Valence bonds for a Heisenberg magnet on an open ladder of three rungs

Site i has spin sᵢ and spin vector Sᵢ (ħ = 1). Enclose the lowest level E₀ of total spin 0, for
  (a) H = 3S₁·S₂ + 3S₁·S₃ + 3S₂·S₄ + S₃·S₄ + 3S₃·S₅ + 3S₄·S₆ + 3S₅·S₆, with all spins 1/2
  (b) H = 2S₁·S₂ + 2S₁·S₃ + S₂·S₄ + 3S₃·S₄ + 2S₃·S₅ + S₄·S₆ + 2S₅·S₆, with all spins 1/2
  (c) H = S₁·S₂ + 5S₁·S₃ + 5S₂·S₄ + 5S₃·S₄ + 5S₃·S₅ + 5S₄·S₆ + S₅·S₆, with all spins 1/2

Bounds, including those on percentages, are rounded outwards (lower ones down, upper ones up). Percentages come from the rounded numbers as printed.

(a) Let (i j) be the singlet ↑ᵢ↓ⱼ − ↓ᵢ↑ⱼ. A basis is a = (1 2)(3 4)(5 6), b = (1 6)(2 3)(4 5), c = (1 2)(3 6)(4 5), d = (1 4)(2 3)(5 6), e = (1 6)(2 5)(3 4). The operator Tᵢⱼ = ½ − 2Sᵢ·Sⱼ is 1 minus the swap, and crossed bonds reduce by (1 3)(2 4) = (1 2)(3 4) + (1 4)(2 3). It turns a, b, c, d, e into
  T₁₂: 2a, −c, 2c, −a, −a
  T₁₃: a + d, b + c, b + c, a + d, −a − b − c − d
  T₂₄: a + d, b + e, −a − b − d − e, a + d, b + e
  T₃₄: 2a, −e, −a, −a, 2e
  T₃₅: a + c, b + e, a + c, −a − b − c − e, b + e
  T₄₆: a + c, b + d, a + c, b + d, −a − b − c − d
  T₅₆: 2a, −d, −a, 2d, −a
Here H = 19/4 + K/2 with K = −3T₁₂ − 3T₁₃ − 3T₂₄ − T₃₄ − 3T₃₅ − 3T₄₆ − 3T₅₆, and
  Ka = −26a − 6c − 6d
  Kb = −12b − 5e
  Kc = a − 15c + 3d + 3e
  Kd = a + 3c − 15d + 3e
  Ke = 12a + 6c + 6d − 8e

The characteristic polynomial is x⁵ + 76x⁴ + 2188x³ + 29784x² + 190512x + 451008 = (x + 12)(x + 18)(x³ + 46x² + 592x + 2088). At x = −26.85 − u, x³ + 46x² + 592x + 2088 is −(u³ + 34.55u² + 284.5675u + 1.53…), which has no zero for u ≥ 0, and at x = −26.84 it has the other sign, about 1.31. The factor x + 18 vanishes at −18 and x + 12 vanishes at −12. So the lowest root lies between −26.85 and −26.84. Hence −8.675 ≤ E₀ ≤ −8.67. The best single pairing, (1 2)(3 5)(4 6), has −27/4, so resonance supplies between 22% and 23% of E₀.

(b) Here H = 13/4 + K/2 with K = −2T₁₂ − 2T₁₃ − T₂₄ − 3T₃₄ − 2T₃₅ − T₄₆ − 2T₅₆, and
  Ka = −20a − 3c − 3d
  Kb = −6b + d
  Kc = 3a − b − 9c + d + e
  Kd = 4a + b + 2c − 8d + 2e
  Ke = 7a + 3c + 3d − 9e

The characteristic polynomial is x⁵ + 52x⁴ + 1030x³ + 9776x² + 44617x + 78588 = (x² + 16x + 59)(x³ + 36x² + 395x + 1332). At x = −18.65 − u, x³ + 36x² + 395x + 1332 is −(u³ + 19.95u² + 95.6675u + 0.0296…), and at x = −18.64 it is about 0.93. The factor x² + 16x + 59 first vanishes at −8 − √5 ≈ −10.24. So the lowest root lies between −18.65 and −18.64. Hence −6.075 ≤ E₀ ≤ −6.07. The best single pairing, (1 2)(3 4)(5 6), has −21/4, so resonance supplies between 13% and 14% of E₀.

(c) Here H = 27/4 + K/2 with K = −T₁₂ − 5T₁₃ − 5T₂₄ − 5T₃₄ − 5T₃₅ − 5T₄₆ − T₅₆, and
  Ka = −34a − 10c − 10d
  Kb = −20b − 4c − 4d − 5e
  Kc = a − 17c + 5d + 5e
  Kd = a + 5c − 17d + 5e
  Ke = 12a + 10c + 10d − 20e

The characteristic polynomial is x⁵ + 108x⁴ + 4460x³ + 87816x² + 816240x + 2798400 = (x + 20)(x + 22)(x³ + 66x² + 1248x + 6360). At x = −36.75 − u, x³ + 66x² + 1248x + 6360 is −(u³ + 44.25u² + 448.6875u + 0.0468…), and at x = −36.74 it is about 4.44. The factor x + 22 vanishes at −22 and x + 20 vanishes at −20. So the lowest root lies between −36.75 and −36.74. Hence −11.625 ≤ E₀ ≤ −11.62. The best single pairing, (1 2)(3 5)(4 6), has −33/4, so resonance supplies between 29% and 30% of E₀.